Proving Temple's hypothesis for ¹Σg⁺, ³Σu⁺ and ¹Σu⁺ in Be₂⁶⁺ at R = 0.8 bohr

Two electrons move in the continuum around fixed nuclei: Be(1) and Be(2) are a distance R apart, where R = 0.8. In atomic units Ĥ = h₁ + h₂ + 1/r₁₂, with h = −∇²/2 − 4/r_Be(1) − 4/r_Be(2). Energies omit the nuclear repulsion, 16/0.8 = 20. The point group is D∞h, of whose rotations about the z axis only multiples of 45° are used to sort the states. In each of the sectors ¹Σg⁺ (totally symmetric), ³Σu⁺ (transforming like z) and ¹Σu⁺, the levels are E₀ ≤ E₁ ≤ …, with each multiplet counted once. How much repulsion must a bound on E₁ keep for Temple's inequality to bound E₀?

Bounds are rounded outwards (lower ones and ρ down, upper ones up). Gaps and widths come from the printed numbers, and the gaps are rounded up.

For a normalized ψ of K symmetrized correlated Gaussians, λ = ⟨Ĥ⟩ is an upper bound and r = (Ĥ − λ)ψ is the residual. If λ < ρ ≤ E₁, then (Ĥ − E₀)(Ĥ − ρ) ≥ 0, which gives Temple's E₀ ≥ λ − ‖r‖²/(ρ − λ). Even with half its kinetic energy, h is certified to stay above −23. So with T the electrons' kinetic energy and any s > 0, Ĥ + c ≥ (T + s)/2 for c = 46 + s/2. Dividing the product by Ĥ + c discounts the residual's short wavelengths, and gives the weighted bound E₀ ≥ λ − μ(ρ + c)/(ρ − λ) for a certified μ ≥ 2⟨r|(T + s)⁻¹|r⟩. Both norms are rounded up far enough to cover the rounding of λ.

The states of h below −2.82 are counted by the eigenvalues above 1 of its Birman–Schwinger kernel. Expanding that in 1300 Sturmians, with a bound on the rest, shows that eigenvalue number 14 is at most 0.948, so there are only 13: 3×σg + 2×σu + 2×πu + πg + δg. Gaussian orbitals |i⟩ approximate those, and 2×σg + πg + σu + πu more, marked °, allow for correlation. Bounds on their residuals prove h ≥ Σ eᵢ|i⟩⟨i| − 2.82(1 − P), where P projects on all 20. These are the main ones used below, with their radius about the centre of charge and their e:

orbital | √⟨r²⟩ | e
1σg | 0.505 | −14.134
1σu | 0.600 | −11.237
1πu | 0.917 | −6.061
2σg | 1.29 | −4.994
3σg | 1.1 | −4.210
2σu | 1.5 | −4.029
1πg | 1.4 | −3.682
5σg° | 0.99 | −1.453
3σu° | 1.2 | −1.014

Without repulsion a configuration has its bare energy, the sum of its e. A state with an electron outside P is only known to lie above −14.134 − 2.82 = −16.954, a ceiling on every bound from these orbitals. Bazley's projection restores part of the repulsion: by Cauchy–Schwarz, 1/r₁₂ is at least the operator that is (Q r₁₂ Q)⁻¹ on a set Q of configurations and 0 elsewhere, so that replacement lowers every level. A bound is set either by an eigenvalue of the matrix inside Q or by something left outside. Q starts from the lowest two configurations. Each later step adds the lowest one outside if that holds the bound down, and otherwise the one that gains most at that step. The first few give a certificate: with their bare energies D on a diagonal and a rounded matrix M ≥ Q r₁₂ Q, completing squares in D + M⁻¹ − x leaves as many negative ones as there are eigenvalues below x. That is done with the exact M⁻¹ and shown rounded, without terms under 0.0005, and rounding M and x can leave it a little below the table's row for the same configurations. The conclusions use each table's last row, and not these short certificates. Each table also shows how far below λ the two bounds on E₀ fall with that ρ, rounded up.

¹Σg⁺ has 5·6/2 (σg⊗σg) + 3·4/2 (σu⊗σu) + 3·4/2 (πu⊗πu) + 2·3/2 (πg⊗πg) + 1·2/2 (δg⊗δg) = 31 configurations. With K = 128 (17 s), λ = −26.3430330, ‖r‖² = 1.51, s = 10, c = 51 and μ = 5.33×10⁻⁶.

added to Q | its bare energy | ρ set by | ρ | ρ − λ | Temple gap | weighted gap
nothing |  | (1σu)² | −22.474 | 3.8690330 | 0.391 | 0.0000393
(1σg)² | −14.134 − 14.134 = −28.268 | (1σu)² | −22.474 | 3.8690330 | 0.391 | 0.0000393
(1σu)² | −11.237 − 11.237 = −22.474 | Q's matrix | −21.006 | 5.3370330 | 0.283 | 0.0000300
1σu 2σu | −11.237 − 4.029 = −15.266 | Q's matrix | −20.970 | 5.3730330 | 0.282 | 0.0000298
1σu 3σu° | −11.237 − 1.014 = −12.251 | Q's matrix | −20.909 | 5.4340330 | 0.278 | 0.0000296
1σg 5σg° | −14.134 − 1.453 = −15.587 | Q's matrix | −20.869 | 5.4740330 | 0.276 | 0.0000294
1σg 3σg | −14.134 − 4.210 = −18.344 | Q's matrix | −20.826 | 5.5170330 | 0.274 | 0.0000292
all 31 |  | Q's matrix | −20.743 | 5.6000330 | 0.270 | 0.0000288

Dropping the repulsion already gives ρ > λ. For the first three, with x = −20.974:

rows of M | rows of M⁻¹, to four decimals | diagonal of D + M⁻¹ − x
0.651  −0.197  −0.013 | 1.6729  0.4479  0.0620 | −5.6211
−0.197  0.758  −0.161 | 0.4479  1.4697  0.1600 | −0.0303
−0.013  −0.161  1.515 | 0.0620  0.1600  0.6776 | 6.3856

The quadratic form is about 6.386(v₃ + 0.010v₁ + 0.025v₂)² − 5.622(v₁ − 0.079v₂)² + 0.0011v₂². Outside Q nothing is below 1σg 2σg at −19.128, so E₁ ≥ −20.974, against the table's −20.970.

³Σu⁺ has 5·3 (σg⊗σu) + 3·2 (πu⊗πg) = 21 configurations. With K = 128 (16 s), λ = −24.1457442, ‖r‖² = 1.47, s = 10, c = 51 and μ = 3.34×10⁻⁶.

added to Q | its bare energy | ρ set by | ρ | ρ − λ | Temple gap | weighted gap
nothing |  | 1σg 2σu | −18.163 | 5.9827442 | 0.246 | 0.0000184
1σg 1σu | −14.134 − 11.237 = −25.371 | 1σg 2σu | −18.163 | 5.9827442 | 0.246 | 0.0000184
1σg 2σu | −14.134 − 4.029 = −18.163 | Q's matrix | −17.495 | 6.6507442 | 0.222 | 0.0000169
1σg 3σu° | −14.134 − 1.014 = −15.148 | Q's matrix | −17.447 | 6.6987442 | 0.220 | 0.0000168
1σu 2σg | −11.237 − 4.994 = −16.231 | Q's matrix | −17.440 | 6.7057442 | 0.220 | 0.0000168
1σu 5σg° | −11.237 − 1.453 = −12.690 | Q's matrix | −17.432 | 6.7137442 | 0.219 | 0.0000167
1πu 1πg | −6.061 − 3.682 = −9.743 | Q's matrix | −17.430 | 6.7157442 | 0.219 | 0.0000167
all 21 |  | Q's matrix | −17.423 | 6.7227442 | 0.219 | 0.0000167

Dropping the repulsion already gives ρ > λ. For the first three, with x = −17.448:

rows of M | rows of M⁻¹, to four decimals | diagonal of D + M⁻¹ − x
0.907  −0.113  −0.101 | 1.1338  0.1206  0.1457 | −6.7892
−0.113  1.513  −0.373 | 0.1206  0.7344  0.2613 | 0.0194
−0.101  −0.373  1.095 | 0.1457  0.2613  1.0157 | 3.3157

The quadratic form is about −6.789(v₁ − 0.018v₂ − 0.021v₃)² + 3.319(v₃ + 0.080v₂)² + 0.0005v₂². Outside Q nothing is below the ceiling at −16.954, so E₁ ≥ −17.448, against the table's −17.447.

¹Σu⁺ has 5·3 (σg⊗σu) + 3·2 (πu⊗πg) = 21 configurations. With K = 128 (18 s), λ = −22.8608121, ‖r‖² = 1.39, s = 10, c = 51 and μ = 5.26×10⁻⁶.

added to Q | its bare energy | ρ set by | ρ | ρ − λ | Temple gap | weighted gap
nothing |  | 1σg 2σu | −18.163 | 4.6978121 | 0.296 | 0.0000368
1σg 1σu | −14.134 − 11.237 = −25.371 | 1σg 2σu | −18.163 | 4.6978121 | 0.296 | 0.0000368
1σg 2σu | −14.134 − 4.029 = −18.163 | Q's matrix | −17.479 | 5.3818121 | 0.259 | 0.0000328
1σg 3σu° | −14.134 − 1.014 = −15.148 | Q's matrix | −17.418 | 5.4428121 | 0.256 | 0.0000325
1σu 2σg | −11.237 − 4.994 = −16.231 | Q's matrix | −17.400 | 5.4608121 | 0.255 | 0.0000324
1σu 5σg° | −11.237 − 1.453 = −12.690 | Q's matrix | −17.387 | 5.4738121 | 0.254 | 0.0000324
1πu 1πg | −6.061 − 3.682 = −9.743 | Q's matrix | −17.384 | 5.4768121 | 0.254 | 0.0000323
all 21 |  | Q's matrix | −17.373 | 5.4878121 | 0.254 | 0.0000323

Dropping the repulsion already gives ρ > λ. For the first three, with x = −17.419:

rows of M | rows of M⁻¹, to four decimals | diagonal of D + M⁻¹ − x
0.514  −0.131  −0.108 | 2.0740  0.2570  0.2996 | −5.8780
−0.131  1.505  −0.384 | 0.2570  0.7628  0.2977 | 0.0188
−0.108  −0.384  1.077 | 0.2996  0.2977  1.0647 | 3.3357

The quadratic form is about −5.878(v₁ − 0.044v₂ − 0.051v₃)² + 3.351(v₃ + 0.093v₂)² + 0.0012v₂². Outside Q nothing is below the ceiling at −16.954, so E₁ ≥ −17.419, against the table's −17.418.

Below, E₀ is enclosed by λ and the smallest gap. Separate Ritz calculations bound E₁ from above. The width of E₀'s enclosure is given relative to the ionization energy (the ion's ground energy, from a separate trial function, less this level's upper bound: −14.132 + 26.343 = 12.211 for ¹Σg⁺, −14.132 + 24.145 = 10.013 for ³Σu⁺, −14.132 + 22.860 = 8.728 for ¹Σu⁺).

sector | leading configurations of E₀ → E₁ (uncertified) | E₀ | width | E₁ | E₁ − E₀
¹Σg⁺ | (1σg)² (98%) → (1σu)² (96%) | [−26.3430618, −26.3430330] | 0.00024% | [−20.743, −20.555] | [5.600, 5.789]
³Σu⁺ | 1σg 1σu (over 99%) → 1σg 2σu (over 99%) | [−24.1457609, −24.1457442] | 0.00017% | [−17.423, −17.389] | [6.722, 6.757]
¹Σu⁺ | 1σg 1σu (98%) → 1σg 2σu (97%) | [−22.8608444, −22.8608121] | 0.00037% | [−17.373, −17.305] | [5.487, 5.556]

The second Ritz value of ψ's Gaussians, −17.285 in ³Σu⁺ and −17.227 in ¹Σu⁺, is above E₁ and would be a false ρ. The lowest triplet is ³Σu⁺, as the same methods give ³Πu ≥ −19.110, ³Σg⁺ ≥ −18.286, ³Πg ≥ −17.022 and at least −16.954 in every other sector.